Ising asymmetric ladder, with J₁, J₂, J₃, J₄, J₅ and h

Each cell of an infinite asymmetric ladder has spins a and b, each ±1. A prime marks a spin of the previous cell, and a double prime one of the cell before that. The energy is the sum over cells of w = J₁ab + J₂aa′ + J₃bb′ + J₄ba′ + J₅aa″ − h(a + b). Bound the least energy per cell, E₀, over all sequences, for (J₁, J₂, J₃, J₄, J₅, h) = (5, 6, −4, 8, 6, 4), (9, 5, −4, 8, 6, 20) and (4, 2, 2, 3, 2, 9).

Write a cell (a, b) as U = ++, X = +−, Y = −+ or D = −−. A sequence is a walk v → v′ on 16 states, the last two cells, and w(x) is the cost of appending x. For any function u, u(v′) − u(v) telescopes, so E₀ ≥ min [w + u(v′) − u(v)] over all steps. Any cycle's mean cost is an upper bound, and the best u reaches the minimum mean cycle.

For (5, 6, −4, 8, 6, 4), no step is cheaper than appending U to YY, so E₀ ≥ 5 − 6 − 4 − 8 − 6 − 8 = −27. Howard's policy iteration chooses one step p from each state, at first the cheapest. It keeps the best cycle, reroutes the states that miss it, and solves u(v) = w − (cycle mean) + u(v′) along p. The next round takes the steps of least w + u(v′). The table gives each round's p, after rerouting, and its u.

v | w(U) | w(X) | w(Y) | w(D) | p₁ | u₁ | p₂ | u₂
UU | 13 | 3 | −13 | −3 | Y | −10 | Y | 2
UX | 21 | −5 | −5 | −11 | D | 0 | Y | 10
UY | −15 | 7 | −17 | 25 | Y | −11 | Y | 0
UD | −7 | −1 | −9 | 17 | Y | −3 | Y | 8
XU | 13 | 3 | −13 | −3 | Y | −10 | Y | 2
XX | 21 | −5 | −5 | −11 | D | 0 | Y | 10
XY | −15 | 7 | −17 | 25 | Y | −11 | Y | 0
XD | −7 | −1 | −9 | 17 | Y | −3 | Y | 8
YU | 1 | −9 | −1 | 9 | X | 5 | Y | 14
YX | 9 | −17 | 7 | 1 | X | −3 | X | 8
YY | −27 | −5 | −5 | 37 | U | −8 | U | 2
YD | −19 | −13 | 3 | 29 | U | 0 | X | 10
DU | 1 | −9 | −1 | 9 | X | 5 | Y | 14
DX | 9 | −17 | 7 | 1 | X | −3 | X | 8
DY | −27 | −5 | −5 | 37 | U | −8 | U | 2
DD | −19 | −13 | 3 | 29 | U | 0 | X | 10

Gaps are relative to the full range of the energy per cell, from the minimum to the maximum mean cycle, 44.
Round 1: repeating (DYUX) gives E₀ ≤ −14. A worst step, YU → UY, gives E₀ ≥ −1 − 11 − 5 = −17, a gap of 6.8%.
Round 2: repeating (YUY) gives E₀ ≤ −15. Take u = u₂. Then no excess Δ = w + u(v′) − u(v) + 15 is negative:

v | u | Δ(U) | Δ(X) | Δ(Y) | Δ(D)
UU | 2 | 28 | 26 | 0 | 18
UX | 10 | 28 | 10 | 0 | 2
UY | 0 | 14 | 30 | 0 | 50
UD | 8 | 14 | 14 | 0 | 34
XU | 2 | 28 | 26 | 0 | 18
XX | 10 | 28 | 10 | 0 | 2
XY | 0 | 14 | 30 | 0 | 50
XD | 8 | 14 | 14 | 0 | 34
YU | 14 | 4 | 2 | 0 | 18
YX | 8 | 18 | 0 | 14 | 16
YY | 2 | 0 | 16 | 10 | 60
YD | 10 | 0 | 0 | 10 | 44
DU | 14 | 4 | 2 | 0 | 18
DX | 8 | 18 | 0 | 14 | 16
DY | 2 | 0 | 16 | 10 | 60
DD | 10 | 0 | 0 | 10 | 44

Δ vanishes along YY → YU → UY → YY, which repeats (UYY), so E₀ = (3J₃ − J₁ − J₂ − J₄ − J₅ − 2h)/3 = −15. No other cycle ties. A cheapest fault, …(UYY) UXYY (UYY)…, pays 2 on YU → UX. Now vary h ≥ 0 alone. As E₀ is concave, certificates at the crossings and limits (not shown) prove the whole table.

a ground state | E₀ | range
(UXDY) | −14 | 0 ≤ h ≤ 5/2
(UYY) | (−37 − 2h)/3 | 5/2 ≤ h ≤ 7
(UUYY) | −10 − h | 7 ≤ h ≤ 19
(UUY) | (−11 − 4h)/3 | 19 ≤ h ≤ 37
(U) | 21 − 2h | h ≥ 37

For (9, 5, −4, 8, 6, 20), no step is cheaper than appending U to YY, so E₀ ≥ 9 − 5 − 4 − 8 − 6 − 40 = −54.

v | w(U) | w(X) | w(Y) | w(D) | p₁ | u₁ | p₂ | u₂ | p₃ | u₃
UU | −16 | −2 | −16 | 34 | U | 0 | Y | −8 | Y | 0
UX | −8 | −10 | −8 | 26 | Y | −30 | Y | 0 | Y | 8
UY | −42 | 4 | −22 | 60 | U | −38 | Y | −33/2 | Y | −14
UD | −34 | −4 | −14 | 52 | U | −30 | Y | −17/2 | Y | −6
XU | −16 | −2 | −16 | 34 | U | 0 | Y | −8 | Y | 0
XX | −8 | −10 | −8 | 26 | Y | −30 | Y | 0 | Y | 8
XY | −42 | 4 | −22 | 60 | U | −38 | Y | −33/2 | Y | −14
XD | −34 | −4 | −14 | 52 | U | −30 | Y | −17/2 | Y | −6
YU | −28 | −14 | −4 | 46 | U | −12 | X | 21/2 | U | 2
YX | −20 | −22 | 4 | 38 | X | −36 | X | 5/2 | U | 10
YY | −54 | −8 | −10 | 72 | U | −50 | U | −19 | U | −22
YD | −46 | −16 | −2 | 64 | U | −42 | U | −11 | U | −14
DU | −28 | −14 | −4 | 46 | U | −12 | X | 21/2 | U | 2
DX | −20 | −22 | 4 | 38 | X | −36 | X | 5/2 | U | 10
DY | −54 | −8 | −10 | 72 | U | −50 | U | −19 | U | −22
DD | −46 | −16 | −2 | 64 | U | −42 | U | −11 | U | −14

Gaps are relative to the full range, 94.
Round 1: repeating (U) gives E₀ ≤ −16. A worst step, UU → UY, gives E₀ ≥ −16 − 38 = −54, a gap of 40%.
Round 2: repeating (YYUX) gives E₀ ≤ −49/2. A worst step, YU → UU, gives E₀ ≥ −28 − 8 − 21/2 = −93/2, a gap of 23%.
Round 3: repeating (YYUU) gives E₀ ≤ −30. Take u = u₃. Then no excess Δ = w + u(v′) − u(v) + 30 is negative:

v | u | Δ(U) | Δ(X) | Δ(Y) | Δ(D)
UU | 0 | 14 | 36 | 0 | 58
UX | 8 | 14 | 20 | 0 | 42
UY | −14 | 4 | 58 | 0 | 90
UD | −6 | 4 | 42 | 0 | 74
XU | 0 | 14 | 36 | 0 | 58
XX | 8 | 14 | 20 | 0 | 42
XY | −14 | 4 | 58 | 0 | 90
XD | −6 | 4 | 42 | 0 | 74
YU | 2 | 0 | 22 | 10 | 68
YX | 10 | 0 | 6 | 10 | 52
YY | −22 | 0 | 54 | 20 | 110
YD | −14 | 0 | 38 | 20 | 94
DU | 2 | 0 | 22 | 10 | 68
DX | 10 | 0 | 6 | 10 | 52
DY | −22 | 0 | 54 | 20 | 110
DD | −14 | 0 | 38 | 20 | 94

Δ vanishes along YY → YU → UU → UY → YY, which repeats (UUYY), so E₀ = J₃ − J₅ − h = −30. No other cycle ties. A cheapest fault, …(UUYY) UUYUUYY (UUYY)…, pays 4 on UY → YU. Now vary h ≥ 0 alone.

a ground state | E₀ | range
(XXYY) | −15 | 0 ≤ h ≤ 1
(UXYY) | (−29 − h)/2 | 1 ≤ h ≤ 7
(UYY) | (−40 − 2h)/3 | 7 ≤ h ≤ 10
(UUYY) | −10 − h | 10 ≤ h ≤ 24
(UUY) | (−6 − 4h)/3 | 24 ≤ h ≤ 39
(U) | 24 − 2h | h ≥ 39

For (4, 2, 2, 3, 2, 9), no step is cheaper than appending U to YD, so E₀ ≥ 4 − 2 − 2 − 3 − 2 − 18 = −23.

v | w(U) | w(X) | w(Y) | w(D) | p₁ | u₁ | p₂ | u₂ | p₃ | u₃
UU | −5 | −5 | −3 | 13 | U | 0 | Y | 4 | Y | 4
UX | −9 | −1 | −7 | 17 | U | −4 | Y | 0 | Y | 0
UY | −15 | −3 | −5 | 23 | U | −14 | Y | −3 | U | −10/3
UD | −19 | 1 | −9 | 27 | U | −18 | Y | −7 | U | −22/3
XU | −5 | −5 | −3 | 13 | U | 0 | Y | 4 | Y | 4
XX | −9 | −1 | −7 | 17 | U | −4 | Y | 0 | Y | 0
XY | −15 | −3 | −5 | 23 | U | −14 | Y | −3 | U | −10/3
XD | −19 | 1 | −9 | 27 | U | −18 | Y | −7 | U | −22/3
YU | −9 | −9 | 1 | 17 | U | −4 | X | 1 | X | 4/3
YX | −13 | −5 | −3 | 21 | U | −8 | Y | 4 | U | 4/3
YY | −19 | −7 | −1 | 27 | U | −18 | U | −8 | U | −22/3
YD | −23 | −3 | −5 | 31 | U | −22 | U | −12 | U | −34/3
DU | −9 | −9 | 1 | 17 | U | −4 | X | 1 | X | 4/3
DX | −13 | −5 | −3 | 21 | U | −8 | Y | 4 | U | 4/3
DY | −19 | −7 | −1 | 27 | U | −18 | U | −8 | U | −22/3
DD | −23 | −3 | −5 | 31 | U | −22 | U | −12 | U | −34/3

Gaps are relative to the full range, 124/3.
Round 1: repeating (U) gives E₀ ≤ −5. A worst step, UU → UY, gives E₀ ≥ −3 − 14 = −17, a gap of 29%.
Round 2: repeating (YYUX) gives E₀ ≤ −10. A worst step, YX → XU, gives E₀ ≥ −13 + 4 − 4 = −13, a gap of 7.3%.
Round 3: repeating (YUX) gives E₀ ≤ −31/3. Take u = u₃. Then no excess Δ = w + u(v′) − u(v) + 31/3 is negative:

v | u | Δ(U) | Δ(X) | Δ(Y) | Δ(D)
UU | 4 | 16/3 | 4/3 | 0 | 12
UX | 0 | 16/3 | 28/3 | 0 | 20
UY | −10/3 | 0 | 12 | 4/3 | 76/3
UD | −22/3 | 0 | 20 | 4/3 | 100/3
XU | 4 | 16/3 | 4/3 | 0 | 12
XX | 0 | 16/3 | 28/3 | 0 | 20
XY | −10/3 | 0 | 12 | 4/3 | 76/3
XD | −22/3 | 0 | 20 | 4/3 | 100/3
YU | 4/3 | 4 | 0 | 20/3 | 56/3
YX | 4/3 | 0 | 4 | 8/3 | 68/3
YY | −22/3 | 0 | 12 | 28/3 | 100/3
YD | −34/3 | 0 | 20 | 28/3 | 124/3
DU | 4/3 | 4 | 0 | 20/3 | 56/3
DX | 4/3 | 0 | 4 | 8/3 | 68/3
DY | −22/3 | 0 | 12 | 28/3 | 100/3
DD | −34/3 | 0 | 20 | 28/3 | 124/3

Δ vanishes along XY → YU → UX → XY, which repeats (UXY), so E₀ = (−J₁ − J₂ − J₃ − J₄ − J₅ − 2h)/3 = −31/3. No other cycle ties. A cheapest fault, …(UXY) YUXY (UXY)…, pays 4/3 on XY → YY. Now vary h ≥ 0 alone.

a ground state | E₀ | range
(XXYY) | −6 | 0 ≤ h ≤ 1
(UXYY) | (−11 − h)/2 | 1 ≤ h ≤ 7
(UXY) | (−13 − 2h)/3 | 7 ≤ h ≤ 11
(UUY) | (9 − 4h)/3 | 11 ≤ h ≤ 15
(U) | 13 − 2h | h ≥ 15